Lowest energy at 2 flux quanta per cell in a rectangular lattice with plane group p2mg

A spinless charge in the infinite plane has H = (−i∇ − A)² + V, with

V = −0.1 C₁ + 0.1 C₂
C₁ = cos y
C₂ = sin x sin 2y

The coordinates are the phases bᵢ·r of the cell's reciprocal basis, so ∇² = ∂x² + 0.75∂y², with energies in units of ħ²b₁²/2m. Reciprocal vectors G = (h, j) have integer entries, and |G|² = h² + 0.75j². Lengths are in units of 1/b₁. The field B = curl A is uniform, and B times the cell's area is 2π × 2. Bound the bottom E₀ of the spectrum.

Bounds are rounded outwards (lower ones down, upper ones up) unless marked ≈, and the factors exp(−X/2) and √(1 − exp(−X)) below are rounded up. Percentages come from the printed numbers.

The cell's area is 4π²/√0.75, so B ≈ 0.2756644, and without V the Landau levels are (2n + 1)B. Term by term V ≥ −(0.1×1 + 0.1×1) = −0.2, and subdividing the cell proves V ≥ v = −0.177. Hence E₀ ≥ B + v ≥ 0.0986. By the diamagnetic inequality, E₀ is also at least its value with no field, which plane waves put above −0.0073. To mix the two, let K = (−i∇ − A)² ≥ B and write H = 0.9K + (0.1K + V). The bracket is at least the bottom of −0.1∇² + V, which plane waves put above −0.0518. So E₀ ≥ 0.9B − 0.0518 ≥ 0.1962, better than either.

Let P project on the lowest Landau level. It turns a wave exp(iG·r) into exp(−X/2) times a unitary, with X = |G|²/2B. These are the waves of V and V²:

wave | G² | sum of coefficients' sizes ≤ | X | exp(−X/2) ≤
C₁ | 0.75 | 1 | 1.3603 | 0.507
C₂ | 4 | 1 | 7.2552 | 0.027
C₃ = sin x sin y | 1.75 | 1 | 3.17 | 0.205
C₄ = cos 2y | 3 | 1 | 5.44 | 0.066
C₅ = cos 2x | 4 | 1 | 7.26 | 0.027
C₆ = sin x sin 3y | 7.75 | 1 | 14.1 | 0.001
C₇ = cos 4y | 12 | 1 | 21.8 | 0.001
C₈ = cos 2x cos 4y | 16 | 1 | 29.0 | 0.001

So ‖PVP‖ ≤ 0.1×0.507 + 0.1×0.027 = 0.0534. Each wave leaks out of the level with amplitude √(1 − exp(−X)), so the squared coupling to higher levels is at most (0.1×0.863 + 0.1×1)² ≤ 0.03471. It's also at most ‖PV²P‖, and
V² = 0.0075 − 0.01 C₃ + 0.005 C₄ − 0.0025 C₅ − 0.01 C₆ − 0.0025 C₇ + 0.0025 C₈
makes that at most 0.0075 + 0.01×0.205 + 0.005×0.066 + 0.0025×0.027 + 0.01×0.001 + 0.0025×0.001 + 0.0025×0.001 ≤ 0.00997. The two blocks of H are at least B − 0.0534 ≥ 0.22226 and 3B + v ≥ 0.64999. The 2×2 matrix with that diagonal and squared coupling 0.00997 gives E₀ ≥ 0.2000, the best so far. From above, the level's Gaussian state damps each wave by exp(−X). Centred at (0, 0)π, where C₁ ≈ 1.0000 and C₂ ≈ 0, it gives E₀ ≤ 0.2501.

The unitaries for (1, 0) and (0, 1) commute up to exp(±2πi × 1/2), so they reduce to 2×2 clock and shift matrices, times phases exp(iθ₁) and exp(iθ₂). Now let P keep N levels. At each θ, Ritz's method gives an upper bound. Any E < (2N + 1)B + v is a lower one if no eigenvalue falls below it on subtracting [PV²P − (PVP)²]/[(2N + 1)B + v − E] (Schur). The best state's energy is stationary in θ, so a grid of half-spacing δ misses it by at most ½Σ|V(G)|(|h| + |j|)²δ² ≈ 0.500δ², an allowance that the lower bounds include.

N | (2N + 1)B + v | E₀ ≥ | E₀ ≤ | width/(B − E₀) | allowance for θ | time
1 | 0.65 | 0.2127 | 0.2251 | 23% | 4.7×10⁻⁵ | 2.3 s
2 | 1.20 | 0.2194 | 0.2250 | 10% | 4.7×10⁻⁵ | 2.1 s
4 | 2.30 | 0.2214 | 0.2229 | 2.8% | 4.7×10⁻⁵ | 2.0 s
8 | 4.51 | 0.22196 | 0.22215 | 0.35% | 4.7×10⁻⁵ | 2.9 s
32 | 17.74 | 0.222008 | 0.222056 | 0.090% | 4.7×10⁻⁵ | 12 s

So 0.222008 ≤ E₀ ≤ 0.222056, and the lattice lowers the energy by between 0.053608 and 0.053657. The table's percentages take B − E₀ as 0.053608. The lowest level's upper bound alone finds 94% of the proved 0.053608. At other fields:

flux quanta | B | E₀ | B − E₀
0 | 0 | [−0.0073, −0.0072] | [0.0072, 0.0073]
1 | 0.13783 | [0.1042, 0.1060] | [0.0318, 0.0337]
2 | 0.2756644 | [0.222008, 0.222056] | [0.053608, 0.053657]
4 | 0.55133 | [0.4766, 0.4768] | [0.0745, 0.0748]